Quantum bond vibrations in an acyclic C₉H₁₁⁺ skeleton

In a Su–Schrieffer–Heeger model without Coulomb terms, 8 π electrons in all, each of spin ½, move on 9 carbon atoms, bonded along 1–2–3–4–5–6–7–8, 7–9. The one-electron matrix h has −t on each of the 8 bonds, and each t is the coordinate of its own untruncated oscillator, with the potential (t − 1)²/κ and the quantum ω. In units of an unstrained bond's hopping, κ = 1 and ω = 0.2. Enclose the ground energy E, counted from the free oscillators' zero-point energy.

Bounds are rounded outwards (lower ones down, upper ones up), and both terms of a bond's energy are rounded so as to lower it. The tables' gaps come from the printed numbers.

At t = 1, det(x + h) = x(x⁸ − 8x⁶ + 20x⁴ − 16x² + 2). The occupied Hückel levels are −1.962, −1.663, −1.111, −0.390, which give −10.252. A Lewis structure that doubles 1–2, 3–4, 5–6, 7–9, at t = 2, gives E ≤ −4·3 = −12.

At any geometry the electrons' energy is at least −tr|X| − μ, with X = h − μ, and tr|X| ≤ tr(A + XA⁻¹X)/2 for every matrix A > 0. That is quadratic in the t's, so H lies above a set of softened harmonic oscillators. For μ = 0 and a diagonal A, each atom adds −A/2. A bond gains −ct², with c the mean of 1/A on its two atoms, and its ground energy is −c/(1 − κc) + (ω/2)(√(1 − κc) − 1).
A = 2.3, as in McClelland's bound, gives E ≥ −9·1.15 − 8(0.7693 + 0.0249) = −16.7036. Better, take A = 1.8 on the three atoms with one bond, 2.4 on the five atoms with two bonds and 3 on the one atom with three bonds:
one bond of type 1–2: c = 35/72, 1 − κc = 37/72, energy −0.946 − 0.0284
two bonds of type 1–3: c = 4/9, 1 − κc = 5/9, energy −0.8 − 0.0255
four bonds of type 2–2: c = 5/12, 1 − κc = 7/12, energy −0.7143 − 0.0237
one bond of type 2–3: c = 3/8, 1 − κc = 5/8, energy −0.6 − 0.021
So E ≥ −(3·1.8 + 5·2.4 + 1·3)/2 − 1·0.9744 − 2·0.8255 − 4·0.738 − 1·0.621 = −16.3984.

From above, relaxing the bonds to t = 1 + κp, with p the bond order, moves the levels to −3.14, −2.70, −1.93, −0.99, at an elastic cost of 3.679. From the unrounded levels, that determinant gives E ≤ −13.827, and mixing in states with one phonon and one electron–hole pair gives E ≤ −13.885 (20 ms). The unrounded levels' HOMO–LUMO gap goes from 0.390 to 0.985. The tables give upper minus lower bound relative to the upper bound's gain over Hückel, here 3.633. The choice A = |X|, with μ at the Fermi level, makes the inequality exact at one geometry. At the relaxed one its diagonal is 1.80, 2.28, 2.12, 2.15, 2.18, 2.07, 2.65, 1.37, 1.37. The first two rows are worked above, and the last bound is a separate certificate with a full matrix A.
A | E ≥ | gap
a number | −16.7036 | 78%
by number of bonds | −16.3984 | 69%
|X| with every t ≈ 1.63 | no bound: the oscillators are unstable | undefined
|X| at the relaxed geometry | no bound: the oscillators are unstable | undefined
optimized (30 ms) | −14.218 | 9.2%

The optimized A leaves frequencies of 0.22, 0.39, 0.47, 0.56, 0.61, 0.73, 0.76, 0.79 times ω. Against the determinant it loses 0.391, 11% of that in the potential's minimum and 89% in zero-point energy, while the phonon admixture gains 0.058. Uncertified:
bonds | Hückel p | relaxed t | mean t in the lower bound
1–2 | 0.87 | 1.93 | 1.89
2–3 | 0.49 | 1.36 | 1.40
3–4 | 0.77 | 1.87 | 1.79
4–5 | 0.51 | 1.38 | 1.44
5–6 | 0.79 | 1.88 | 1.81
6–7 | 0.42 | 1.31 | 1.34
7–8, 7–9 | 0.64 | 1.67 | 1.65

one change | range of relaxed t | E ≥, relaxed A | E ≥, optimized A | E ≤ | gap
ω = 0.03 | as above | unstable | −13.899 | −13.837 | 1.7%
ω = 0.3 | as above | unstable | −14.386 | −13.911 | 13%
ω = 0.5 | as above | unstable | −14.701 | −13.958 | 20%
ω = 1 | as above | unstable | −15.411 | −14.054 | 36%
κ = 0.1 | 1.04 to 1.09 | −10.658 | −10.656 | −10.608 | 13%
κ = 0.2 | 1.08 to 1.18 | −11.060 | −11.056 | −10.966 | 13%
κ = 0.3 | 1.11 to 1.27 | −11.462 | −11.453 | −11.326 | 12%
κ = 1.2 | 1.35 to 2.13 | unstable | −15.012 | −14.630 | 8.7%
κ = 1.5 | 1.41 to 2.43 | unstable | −16.213 | −15.757 | 8.3%